Which orbitals give the best lower bound from a few operators: one C–C π bond and one C–F σ bond of tetrafluoroethylene

Tetrafluoroethylene (C₂F₄, SMILES FC(F)=C(F)F, with its heavy atoms numbered from the left). Bond lengths in Å: C2–F3 1.32; C2–C4 1.33. We keep 4 electrons in 4 atom-centred combinations of RHF/6-31G orbitals, and freeze the other 44. They are 1 = sp(C2→F3), 2 = sp(F3→C2), 3 = p(C2), 4 = p(C4).

Let a_p and b_p remove an up and a down electron from orbital p, and E_pq = a_p†a_q + b_p†b_q. Then H = Σ h_pq E_pq + ½ Σ (pq|rs) (E_pq E_rs − δ_qr E_ps) is defined by these rounded integrals, with h_pq = h_qp and (pq|rs) = (qp|rs) = (rs|pq). Any others are set to zero. That can drop small repulsion integrals, apart from their mean field, which we add to h. With that and the rounding, this H is only a model of the active space. Energies are in millihartree.
h11 = −2045, h22 = −2489, h33 = −1791, h44 = −1373, h12 = −605, h34 = −176
(11|11) = 776, (11|22) = 566, (11|33) = 610, (11|44) = 318, (22|22) = 1169, (22|33) = 411, (22|44) = 246, (33|33) = 631, (33|44) = 340, (44|44) = 631
(12|12) = 17, (13|13) = 63, (23|23) = 2, (34|34) = 5
(11|12) = 40, (11|34) = −5, (22|12) = 5, (22|34) = −11, (33|12) = 13
(13|14) = −3, (13|24) = 2

E₀ is the lowest energy of this finite-basis H for 4 electrons with total spin 0. ⟨H⟩ is linear in the moments γ_pq = ⟨E_pq⟩ and Γ(pq|rs) = ⟨E_pq E_rs⟩ − δ_qr γ_ps, the spin-free one- and two-electron reduced density matrices (RDMs). As H is real, we can take the state to be real, with γ_pq = γ_qp and Γ(pq|rs) = Γ(rs|pq) = Γ(qp|sr). Minimizing ⟨H⟩ over all values of the moments that meet a chosen set of necessary conditions is a semidefinite program, and gives a lower bound (the variational 2-RDM method, or bootstrap).

Our operators are the excitations E_pq, the triplet excitations M_pq = √6 b_p†a_q, the singlet pairs S_pq = b_q a_p + b_p a_q, the triplet pairs T_pq = √6 a_q a_p, the hole pairs S† and T†, and c_p = √2 a_p and c†. The square roots only clear fractions. Averaging a state over all directions of its spin leaves γ and Γ unchanged, so we always do so, for trial states too. Then γ and Γ determine the averages of our operators' products. Normal ordering gives
⟨M_pq†M_rs⟩ = 3δ_pr γ_qs − Γ(qp|rs) − 2Γ(qs|rp)
⟨S_pq†S_rs⟩ = Γ(pr|qs) + Γ(ps|qr)
For holes, add 2δ_pq w_rs + 2δ_rs w_pq − δ_ps w_rq − δ_rq w_ps to each Γ(pq|rs), where w = δ − γ.

The N-representability conditions that we impose are:
- Sum rules, two for the number of electrons and one for the total spin: Σ γ_pp = 4, Σ_r Γ(pq|rr) = 3γ_pq and Σ_r Γ(pr|rq) = 0.
- Box bounds: 0 ≤ γ_pp ≤ 2, 0 ≤ Γ(pp|qq) ≤ 4, and any other γ is within ±1 and Γ within ±2.
- ⟨A†A⟩ ≥ 0 for each single operator A above.
- The square O†O has ⟨O†O⟩ ≥ 0 for every real combination O of the operators in a chosen basis, so that their moment matrix ⟨A†B⟩ is positive semidefinite. It has a block for each type of operator, and the constant 1 counts as type E. Complete blocks give the P (S, T), Q (S†, T†) and G (E, M) conditions.

This H is small enough to diagonalize, so we do that first. To make a trial state, we take the main kets of the exact lowest state, and optimize and round their amplitudes. This trial state, which we don't normalize, gives an upper bound. In its kets, pq creates the singlet pair a_p†b_q† + a_q†b_p†, and pp creates a_p†b_p†.
ψ = 50|22 34⟩ + 41|12 34⟩ + 36|22 33⟩ + 34|22 44⟩ + 28|12 44⟩ + 27|12 33⟩ + 22|11 34⟩ + 17|11 44⟩ + 14|11 33⟩ + 2|13 24⟩
Its energy is U ≈ −6526.181, and its correlation energy, counted from the determinant of its most occupied natural orbitals, is 43. The orbitals hold 0.67, 1.33, 1.00 and 1.00 electrons. By the gap we mean U minus the lower bound, and by a gain or loss a rise or fall of the lower bound. We also solve with complete blocks beforehand, and use that bound and E₀ to judge our progress and decide when to stop.

We start with these operators in the basis:
Complete blocks: T, T†
The bound is then −7265.

A complete block is the same condition in any orbitals, but a few operators are not, and nor are the box bounds. We add up to 24 operators in these orbitals, and then start again in localized orbitals that span the same space. To set that budget, we made a first run in each set of orbitals, not shown here. Each could go past 15 operators while its gap was still large, but had to stop once it had 27 or more. They added 24 and 25 respectively. We took the smallest number, but at least 15. At each step we look for single operators or small groups that would rule out the current minimizer, and shortlist them, mainly by cheap estimates that use ψ. We try each candidate by solving again, and keep the one that raises the bound most per operator. Those that we show or work through are picked afterwards: the winner, and a sample that favours large gains and violations. Choices are made before rounding, and ties or very near ties are broken arbitrarily. Gains, losses and computed bounds follow from the rounded gaps, so a very small gain or loss shows as zero. Moments, matrix entries, weights and other diagnostics are each rounded from unrounded values, so they can disagree in the last digits, or show as zero when small. Numbers are computed in floating point unless they are called proved. Proved bounds are rounded outwards, and the windows between them come from the printed numbers, as do percentages. By the minimizer we mean the optimal moments, taken near their analytic centre if they aren't unique.

In tables, O combines the new operators, and perhaps some already in the basis, so that its square has a negative average at the minimizer.

Steps 1 and 2, showing only what we keep:
step | gap | add | O | ⟨O†O⟩ | in ψ | gain
1 | 739 | S11†, S12† | S11† + S12† | −12 | 0.1 | 170
2 | 569 | S33† | S11† + S33† | −7.1 | 2.3 | 100

The dual solution is a certificate: it writes ⟨H⟩ as the bound plus nonnegative terms, such as weighted squares. A term's slack is its value in ψ, so the slacks add up to the gap and show where the bound, or ψ, falls short. In a tight certificate, an operator's square can therefore have a large weight only if the operator nearly annihilates ψ. A certificate's split into squares isn't unique, so squares that we quote in different places can come from different splits.

Step 3. The gap is 469. We try 22 candidates, and show 10.
Terms with most slack, taking at most one from each block: the square of S22† with weight 201 has 64; 17(2 + Γ(12|12)) has 40; the square of S44† with weight 59 has 38.
(a) The minimizer has Γ(23|23) = −2 (0.00 in ψ; coefficient 2 in ⟨H⟩). For A = S22† and B = S33†,
⟨A†A⟩ = 4 − 4γ22 + 2Γ(22|22) = 0
⟨A†B⟩ = 2Γ(23|23) = −4, ⟨B†B⟩ = 4 − 4γ33 + 2Γ(33|33) = 1.02
So O = A + 0.9B has ⟨O†O⟩ = −6.4, against 0.85 in ψ.
Adding S22† gains 40.
(b) The minimizer has Γ(12|12) = −2 (0.36 in ψ; coefficient 17 in ⟨H⟩), Γ(11|11) = 0.51 and Γ(22|22) = 0.11. For O = S22 + 0.9 S11,
⟨O†O⟩ = 2Γ(22|22) + 1.62Γ(11|11) + 3.6Γ(12|12) = 0.22 + 0.83 − 7.20 = −6.15, against 3.2 in ψ.
Adding S11 and S22 gains 30.
Gains from other candidates: E13 and E23 → 24; M12 and M21 → 20; M14, M31 and M32 → 48; M23, M32 and M41 → 12; M31 and M32 → 29; M32 and M42 → 29; S13 and S14 → 20; S34† → 17.
We keep S22†, which puts a singlet pair into sp(F3→C2).

Step 4. The gap is 429. We try 22 candidates, and show 12.
(a) The minimizer has Γ(13|14) = 2 (0.00 in ψ; coefficient −6 in ⟨H⟩) and Γ(13|24) = −2 (0.00 in ψ; coefficient 4 in ⟨H⟩). For A = M14, B = M32 and C = M31,
⟨A†A⟩ = 3γ44 − 2Γ(11|44) − Γ(14|41) = 0.19
⟨A†B⟩ = −2Γ(13|24) − Γ(14|23) = 6, ⟨B†B⟩ = 3γ22 − 2Γ(22|33) − Γ(23|32) = 0.19
⟨A†C⟩ = −3Γ(13|14) = −6, ⟨B†C⟩ = 3γ12 − 2Γ(12|33) − Γ(13|32) = 6.00, ⟨C†C⟩ = 3γ11 − 2Γ(11|33) − Γ(13|31) = 2.12
So O = A − B + 0.9C has ⟨O†O⟩ = −32, against 2.2 in ψ.
Adding M14, M31 and M32 gains 65.
(b) The minimizer has Γ(12|22) = 1.00 (0.65 in ψ; coefficient 10 in ⟨H⟩), Γ(22|22) = 0.12 (0.81 in ψ), Γ(11|22) = 0.22 and Γ(12|21) = 0.22. For O = S12 − S22,
⟨O†O⟩ = [Γ(11|22) + Γ(12|21)] + 2Γ(22|22) − 4Γ(12|22) = 0.44 + 0.24 − 4.00 = −3.32, against 0.07 in ψ.
Adding S12 and S22 gains 121.
(c) The minimizer has Γ(13|14) = 2 (0.00 in ψ; coefficient −6 in ⟨H⟩) and Γ(13|24) = −2 (0.00 in ψ; coefficient 4 in ⟨H⟩). For A = M41, B = M23 and C = M13,
⟨A†A⟩ = 3γ11 − 2Γ(11|44) − Γ(14|41) = 0
⟨A†B⟩ = −2Γ(13|24) − Γ(14|23) = 6, ⟨B†B⟩ = 3γ33 − 2Γ(22|33) − Γ(23|32) = 0
⟨A†C⟩ = −3Γ(13|14) = −6, ⟨B†C⟩ = −2Γ(12|33) − Γ(13|32) = 3.01, ⟨C†C⟩ = 3γ33 − 2Γ(11|33) − Γ(13|31) = 2.31
So O = A − 0.9B + 0.7C has ⟨O†O⟩ = −22, against 4.5 in ψ.
Adding M13, M23 and M41 gains 43.
Gains from other candidates: E13 and E14 → 16; E21 and E22 → 115; E22, E34 and E43 → 32; M14 and M24 → 32; M14 and M32 → 7; M31 and M32 → 46; S13 and S14 → 20; S13 and S23 → 30; S34† → 16.
We keep S12 and S22. The operator S22 − 1.4 S12 takes an electron from the antibonding combination of sp(F3→C2) and sp(C2→F3), φ2 − 1.4φ1 (where φ_p is orbital p), which holds only 0.013 electrons. So its square averages to only 0.022 in ψ, against 1.6 for S22 alone. The new certificate has S22 in the square of S22 − 0.95 S12, with weight 69.

Step 5. The gap is 308. We try 22 candidates, and show 9.
(a) The minimizer has Γ(13|14) = 2 (0.00 in ψ; coefficient −6 in ⟨H⟩), γ11 = 0.74, γ33 = 1, γ44 = 1, Γ(11|11) = 0, Γ(33|44) = 0.96 and Γ(34|43) = 0.96. For O = S11† − 0.9 S34†,
⟨O†O⟩ = [4 − 4γ11 + 2Γ(11|11)] + 0.81[2 − γ33 − γ44 + Γ(33|44) + Γ(34|43)] − 3.6Γ(13|14) = 1.04 + 1.56 − 7.20 = −4.60, against 2.7 in ψ.
Adding S34† would constrain Γ(13|14), Γ(13|24) and Γ(14|23), whose box-bound terms have slack 12 + 4 + 4 = 20. It gains 12.
(b) The minimizer has Γ(34|34) = −2 (0.32 in ψ; coefficient 5 in ⟨H⟩). For A = S33†, B = S44† and C = S34†,
⟨A†A⟩ = 4 − 4γ33 + 2Γ(33|33) = 0.30
⟨A†B⟩ = 2Γ(34|34) = −4, ⟨B†B⟩ = 4 − 4γ44 + 2Γ(44|44) = 0
⟨A†C⟩ = −2γ34 + 2Γ(33|34) = −3.00, ⟨B†C⟩ = −2γ34 + 2Γ(34|44) = −3.00, ⟨C†C⟩ = 2 − γ33 − γ44 + Γ(33|44) + Γ(34|43) = 1.92
So O = A + B + 0.7C has ⟨O†O⟩ = −15, against 0.6 in ψ.
Adding S34† and S44† would constrain Γ(13|14), Γ(34|34), Γ(13|24) and Γ(14|23), whose box-bound terms have slack 12 + 12 + 4 + 4 = 32. They gain 63, and separately they gain 12 and 10.
(c) The minimizer has Γ(11|12) = 0.35 (0.29 in ψ; coefficient 80 in ⟨H⟩), Γ(11|22) = 0.71 and Γ(12|21) = 0.71. For O = S11 − 0.4 S12,
⟨O†O⟩ = 2Γ(11|11) + 0.16[Γ(11|22) + Γ(12|21)] − 1.6Γ(11|12) = 0.00 + 0.23 − 0.56 = −0.33, against 0.025 in ψ.
Adding S11 gains 12.
Gains from other candidates: E13 and E14 → 20; E13 and E23 → 29; M14 and M24 → 27; M31 and M41 → 21; S33 → 11; S44† → 10.
We keep S34† and S44†. The operator S34† + S33† puts an electron into the bonding combination of p(C4) and p(C2), φ4 + φ3, which already holds 1.94 electrons. So its square averages to only 0.12 in ψ, against 1.3 for S34† alone. The new certificate has S34† in the square of S34† + 0.93 S33† + 0.93 S44† − 0.35 S11† + …, with weight 4.3, and its cross terms with S34† supply all of the coefficient −6 of Γ(13|14) in ⟨H⟩.

Step 6. The gap is 244.7. We try 22 candidates, and show 10.
The off-diagonal moments that lower the minimizer's energy most, relative to ψ, are γ12 = 0.961 (0.931 in ψ; coefficient −1210 in ⟨H⟩), Γ(12|33) = −0.13 (0.92 in ψ; coefficient 26 in ⟨H⟩), Γ(13|13) = −0.36 (0.00 in ψ; coefficient 63 in ⟨H⟩) and γ34 = 1.00 (0.94 in ψ; coefficient −352 in ⟨H⟩).
add | O | ⟨O†O⟩ | in ψ | gain
E13, E23 | E13 + E23 | −2.3 | 0.06 | 29.7
E21, E43, E44 | E44 − 0.7 E21 − 0.6 E43 | −3.2 | 0.27 | 88.9
E21, E44 | E44 − 0.9 E21 | −1.4 | 0.60 | 20.5
M14, M24 | M14 + M24 | −6.3 | 0.17 | 27.1
M21, M43 | M21 − M43 | −8.8 | 1.5 | 5.9
M31, M32 | M31 − M32 | −5.9 | 0.17 | 25.5
M31, M32, M42 | M32 − 0.9 M31 + 0.8 M42 | −15 | 0.5 | 36.1
S14, S24 | S24 − 0.9 S14 | −3.6 | 0.07 | 25.6
S13†, S14†, S23† | S13† + 0.9 S14† + 0.9 S23† | −13 | 0.3 | 44.0
S13†, S23† | S13† + S23† | −4.7 | 0.05 | 30.2
We keep E21, E43 and E44. The operator E43 − E44 takes an electron from the antibonding combination of p(C2) and p(C4), φ3 − φ4, which holds only 0.06 electrons. So its square averages to only 0.19 in ψ, against 1.7 for E43 alone. The new certificate has E43 in the square of E44 − 0.78 E43 + …, with weight 118, and its cross terms with E43 supply −184 of the coefficient −352 of γ34 in ⟨H⟩.

If a square averages to −v at the minimizer, forcing it up to zero should raise the bound by about kv²/2, where k is its stiffness. A new operator often gains more than that, since it allows other squares too. One extra solve gives the stiffness of every square: 1/k = gᵀ(∇²Φ)⁻¹g, where g is the gradient of that average with respect to the independent moments, and Φ = −μ Σ log det is the interior-point solver's barrier, summed over the blocks and scalar inequalities, at the central path's point with μ = gap/200. These estimates can be a poor guide, so we leave them out at steps where box bounds account for much of the gap.

Step 7. The gap is 155.8. We try 23 candidates, and show 13.
Terms with most slack: the square of S33† + 0.7 S11† + 0.61 S44† + 0.52 S22† + … with weight 23 has 47; the square of M21 with weight 40 has 19.
(a) The minimizer has Γ(11|22) = 0.75 (0.51 in ψ), Γ(12|21) = 0.75 (0.51 in ψ; coefficient 17 in ⟨H⟩), γ11 = 0.75, γ12 = 0.97, γ22 = 1.25, Γ(12|22) = 0.68 and Γ(22|22) = 0.61. For O = M21 − 0.4 M22,
⟨O†O⟩ = [3γ11 − 2Γ(11|22) − Γ(12|21)] + 0.16[3γ22 − 3Γ(22|22)] − 0.8[3γ12 − 3Γ(12|22)] = 0.00 + 0.31 − 0.70 = −0.39, against 0.040 in ψ.
Adding M21 and M22 would give the enlarged matrix the lowest eigenvalue −0.33, whose eigenvector's square has stiffness 1000, which suggests a gain of 54. They gain 38.4.
(b) For O = M12 + 0.9 M22,
⟨O†O⟩ = [3γ22 − 2Γ(11|22) − Γ(12|21)] + 0.81[3γ22 − 3Γ(22|22)] − 5.4Γ(12|22) = 1.50 + 1.56 − 3.67 = −0.61, against 0.20 in ψ.
Adding M12 and M22 would give eigenvalue −0.33 and stiffness 880, so we expect 48. They gain 38.6.
(c) The minimizer has Γ(11|34) = −0.16 (0.63 in ψ; coefficient −10 in ⟨H⟩), Γ(13|41) = −1.26 (−0.31 in ψ; coefficient −6 in ⟨H⟩), γ33 = 1.00, γ34 = 0.98, γ44 = 1.00, Γ(11|33) = 0.51, Γ(11|44) = 0.85, Γ(13|31) = −0.51 and Γ(14|41) = −0.37. For O = M14 − 0.9 M13,
⟨O†O⟩ = [3γ44 − 2Γ(11|44) − Γ(14|41)] + 0.81[3γ33 − 2Γ(11|33) − Γ(13|31)] − 1.8[3γ34 − 2Γ(11|34) − Γ(13|41)] = 1.67 + 2.02 − 8.14 = −4.45, against 0.24 in ψ.
Adding M13 and M14 would give eigenvalue −2.5 and stiffness 4.1, so we expect 13. They gain 4.9.
Gains from other candidates: E11 → 12.5; E12 → 5.2; E23, E41 and E42 → 16.2; E33 → 14.5; M13, M14 and M41 → 14.8; S11 and S34 → 11.2; S33 → 15.8; S33 and S34 → 19.3; S34 → 10.9; S34 and S44 → 22.9.
We keep M12 and M22. The operator M12 + 1.4 M22 puts an electron into the bonding combination of sp(C2→F3) and sp(F3→C2), φ1 + 1.4φ2, which already holds 1.99 electrons. So its square averages to only 0.039 in ψ, against 2.4 for M12 alone. The new certificate has M12 in the square of M22 + 0.85 M12, with weight 133.

Steps 8 to 14, showing only what we keep:
step | gap | add | O | ⟨O†O⟩ | in ψ | gain
8 | 117.2 | E11 | E44 − 0.9 E11 − 0.7 E43 | −1.9 | 0.41 | 17.4
9 | 99.8 | S33 | S33 − 0.9 S12 + 0.7 S22 | −1.3 | 0.64 | 14.6
10 | 85.2 | S11, S34, S44 | S11 − 0.8 S34 + 0.8 S44 | −3.6 | 0.40 | 44.9
11 | 40.3 | E12, E33, E34 | E34 − 0.9 E33 − 0.6 E12 + 0.5 E44 | −0.40 | 0.44 | 19.4
12 | 20.92 | M33 | M22 + 0.8 M12 + 0.2 M33 | −0.10 | 0.069 | 7.77
13 | 13.15 | M11 | M11 − 0.7 M12 | −0.37 | 0.026 | 5.71
14 | 7.44 | M21 | M21 + 0.6 M11 − 0.2 M33 | −0.081 | 0.068 | 4.21

With 24 operators added, the bound is −6529.41 and the gap is 3.23.

The sum-of-squares certificate for the conditions that we chose, rounded to rational numbers and verified in exact arithmetic, proves E₀ ≥ −6529.42. These are some of its main squares:
weight | operator | slack
262 | E11 + 0.62 E21 − 0.6 E44 − 0.41 E33 + … | 0.26
235 | M11 + 0.56 M21 − 0.53 M12 − 0.06 M33 + … | 0.99
186 | S22† − 0.42 S11† + 0.03 S12† + … | 0.40
The sum E33 + E44 counts the electrons in p(C2) and p(C4) together, and that number fluctuates much less than its parts: its variance is 0 in ψ, against 0.33 for E44 alone.

With the trial state, we have proved −6529.42 ≤ E₀ ≤ −6526.18, a window of 3.24, or 7.5% of ψ's correlation energy. Our earlier diagonalization gave E₀ ≈ −6526.45, so the lower bound is off by 2.97 and the upper by 0.27.

Now take localized orbitals. In terms of the first set of orbitals χ, they are:
1 = σ(C2–F3) ≈ 0.58χ1 + 0.82χ2
2 = π(C2–C4) ≈ 0.71χ3 + 0.71χ4
3 = π*(C2–C4) ≈ 0.71χ3 − 0.71χ4
4 = σ*(C2–F3) ≈ 0.82χ1 − 0.58χ2
The integrals are rounded afresh, so E₀ may change a little:
h11 = −2912, h22 = −1761, h33 = −1405, h44 = −1622, h14 = 5, h23 = −208
(11|11) = 905, (11|22) = 371, (11|33) = 389, (11|44) = 742, (22|22) = 493, (22|33) = 480, (22|44) = 405, (33|33) = 488, (33|44) = 420, (44|44) = 687
(12|12) = 11, (13|13) = 13, (14|14) = 193, (23|23) = 146, (24|24) = 19, (34|34) = 25
(11|14) = −130, (11|23) = 110, (22|14) = 69, (33|14) = 63, (44|14) = −39, (44|23) = 119
(12|13) = 11, (12|24) = 14, (12|34) = 15, (13|24) = 14, (13|34) = 15, (14|23) = 32, (24|34) = 20

As before, we first diagonalize H, solve with complete blocks, and make a trial state:
ψ = 200|11 22⟩ − 36|11 33⟩ − 15|22 44⟩ + 3|12 34⟩ + 3|33 44⟩ − 2|11 44⟩
Its energy is U ≈ −6528.993, and its correlation energy, counted from its first ket, is 43. The orbitals hold 1.99, 1.94, 0.06 and 0.01 electrons.

With the same starting basis, the bound is −10388.

Steps 1 to 11, showing only what we keep:
step | gap | add | O | ⟨O†O⟩ | in ψ | gain
1 | 3859 | S12, S13, S24, S34 | S13 + S24 + S34 + 0.9 S12 | −44 | 1.5 | 2259
2 | 1600 | S11†, S14† | S11† − S14† | −8.8 | 0.02 | 371
3 | 1229 | S44† | S11† + 0.6 S44† | −3.5 | 1.1 | 347
4 | 882 | S23† | S14† + S23† | −8.0 | <0.01 | 235
5 | 647 | S22†, S33† | S14† + S22† + 0.8 S33† | −18 | 1.5 | 432
6 | 215.0 | S12†, S13† | S12† + S13† | −2.6 | 0.01 | 94.1
7 | 120.9 | S24† | S12† + S24† | −1.3 | 0.06 | 53.4
8 | 67.5 | M34, M43 | M34 − M43 | −12 | 0.2 | 33.8
9 | 33.7 | S34† | S12† + 0.2 S34† | −0.058 | 0.056 | 8.2
10 | 25.49 | E14, E23, E32, E41 | E14 + E23 + 0.4 E32 + 0.3 E41 | −0.45 | 0.17 | 8.99
11 | 16.50 | E44 | E14 − 0.8 E44 + 0.2 E41 | −0.057 | 0.047 | 4.40

Step 12. The gap is 12.10. We try 18 candidates, and show 6.
Slack in each block or other part of the certificate, leaving out any that rounds to zero: single operators 0.3, E 2.2, M 2.1, S 1.2, S† 5.9, T 0.2, T† 0.2.
Terms with most slack: the square of S11† + 0.87 S23† + 0.39 S14† + 0.28 S22† + … with weight 106 has 3.7; the square of M34 − 0.05 M43 with weight 60 has 2.1.
add | lowest eigenvector of the enlarged matrix | eigenvalue −v | eigenvector's square in ψ | k | kv²/2 | gain
E24, E43 | 0.8 E24 + 0.5 E43 | −0.046 | 0.020 | 690 | 0.73 | 0.79
M13 | 0.7 M34 − 0.7 M13 + … | −0.30 | 0.019 | 78 | 3.5 | 1.92
M24 | 0.8 M24 − 0.6 M43 − 0.1 M34 | −0.17 | 0.075 | 64 | 0.92 | 1.64
S11, S23, S44 | 0.8 S44 + 0.6 S23 + 0.08 S11 | −0.17 | 0.002 | 160 | 2.3 | 4.71
S11, S44 | S44 + 0.1 S11 | −0.042 | 0.0046 | 3200 | 2.8 | 2.26
S14, S33 | 0.8 S14 + 0.6 S33 | −0.16 | 0.051 | 180 | 2.3 | 1.50
We keep M13, which moves an electron from π*(C2–C4) to σ(C2–F3) and flips its spin. Since M13 puts an electron into the nearly full σ(C2–F3), it nearly annihilates ψ, and its square averages to only 0.0026 there. The new certificate has M13 in the square of M34 − 0.08 M13 − 0.05 M43, with weight 63, and its cross terms with M13 supply 29 of the coefficient 30 of Γ(13|43) in ⟨H⟩.

Step 13. The gap is 10.18. We try 15 candidates, and show 10.
(a) The minimizer has Γ(24|34) = −0.07 (0.00 in ψ; coefficient 40 in ⟨H⟩), Γ(22|33) = 0.00, Γ(23|32) = 0.00 and Γ(44|44) = 0.00. For O = S23 + S44,
⟨O†O⟩ = [Γ(22|33) + Γ(23|32)] + 2Γ(44|44) + 4Γ(24|34) = 0.00 + 0.00 − 0.28 = −0.28, against 0.023 in ψ.
Adding S23 and S44 would give eigenvalue −0.14 and stiffness 140, so we expect 1.4. They gain 1.33, though neither helps alone.
(b) The minimizer has Γ(24|34) = −0.075 (0.00 in ψ; coefficient 40 in ⟨H⟩), γ33 = 0.06, γ44 = 0.027, Γ(22|44) = 0.04, Γ(24|42) = −0.02, Γ(33|44) = 0.03 and Γ(34|43) = 0.02. For O = M24 − 0.8 M43,
⟨O†O⟩ = [3γ44 − 2Γ(22|44) − Γ(24|42)] + 0.64[3γ33 − 2Γ(33|44) − Γ(34|43)] + 4.8Γ(24|34) = 0.02 + 0.06 − 0.36 = −0.28, against 0.12 in ψ.
Adding M24 would give eigenvalue −0.16 and stiffness 64, so we expect 0.82. It gains 1.44.
Gains from other candidates: E11 → 1.00; E13 and E43 → 0.31; E24 and E34 → 0.11; E24 and E43 → 0.63; E33 → 0.29; M31 → 0.44; M42 → 0.34; S11 and S44 → 2.03.
We keep M24, which moves an electron from σ*(C2–F3) to π(C2–C4) and flips its spin. Since M24 takes an electron from the nearly empty σ*(C2–F3), it nearly annihilates ψ, and its square averages to only 0.0032 there. The new certificate has M24 in the square of M24 − 0.94 M34 − 0.23 M43 + …, with weight 21, and its cross terms with M24 supply 29 of the coefficient 40 of Γ(24|34) in ⟨H⟩.

Step 14. The gap is 8.74. We try 8 candidates, and show 7.
Terms with most slack: the square of M34 − 0.29 M24 − 0.11 M43 − 0.1 M13 with weight 50 has 1.9; the square of E14 − 0.23 E44 + 0.16 E23 + 0.12 E41 + … with weight 328 has 1.6.
add | eigenvector | −v | in ψ | k | kv²/2 | gain
1 | E14 − 0.1 E44 + 0.1 E41 − 0.08 + … | −0.0058 | 0.0093 | 31000 | 0.52 | 0.82
E11 | E14 − 0.2 E44 − 0.1 E23 − 0.04 E11 + … | −0.0065 | 0.010 | 26000 | 0.55 | 0.88
E22 | E14 − 0.1 E44 − 0.1 E23 − 0.03 E22 + … | −0.0039 | 0.0073 | 43000 | 0.33 | 0.59
E33 | E14 − 0.2 E33 + 0.2 E23 + 0.1 E41 + … | −0.0041 | 0.0076 | 9000 | 0.08 | 0.24
M21 | 0.8 M24 − 0.5 M34 − 0.2 M43 − 0.2 M21 + … | −0.0077 | 0.026 | 5400 | 0.16 | 0.28
M31 | 0.7 M34 + 0.6 M24 − 0.4 M43 − 0.05 M31 + … | −0.012 | 0.059 | 4600 | 0.33 | 0.24
M42 | 0.9 M24 − 0.4 M43 + 0.2 M34 − 0.03 M42 + … | −0.0036 | 0.040 | 4200 | 0.03 | 0.05
We keep E11, which counts the electrons in σ(C2–F3). The sum E11 + E44 counts the electrons in σ(C2–F3) and σ*(C2–F3) together, and that number fluctuates much less than its parts: its variance is 0.00038 in ψ, against 0.023 for E11 alone. The new certificate has E11 in the square of E14 − 0.16 E44 + 0.1 E41 − 0.01 E11 + …, with weight 426.

With 24 operators added, the bound is −6536.85 and the gap is 7.86.

The sum-of-squares certificate for the conditions that we chose, rounded to rational numbers and verified in exact arithmetic, proves E₀ ≥ −6536.86. These are some of its main squares:
weight | operator | slack
430 | E14 − 0.17 E44 + 0.1 E41 + 0.04 E32 + … | 1.3
261 | S11† − 0.35 S14† + 0.1 S44† + … | 0.7
170 | S22† + 0.19 S33† + 0.05 S14† + 0.03 S44† | 0.2

With the trial state, we have proved −6536.86 ≤ E₀ ≤ −6528.99, a window of 7.87, or 18% of ψ's correlation energy. Our earlier diagonalization gave E₀ ≈ −6529.21, so the lower bound is off by 7.65 and the upper by 0.22.

Each set of orbitals has its own trial state, and complete blocks would leave them gaps of 1.563 and 1.574. So to compare them, we give how far each gap is above that:
operators added, at most | atom-centred orbitals | localized orbitals
0 | 737 | 3857
5 | 427 | 1598
10 | 243.1 | 213.4
14 | 98.2 | 65.9
19 | 38.7 | 23.92
24 | 1.67 | 6.29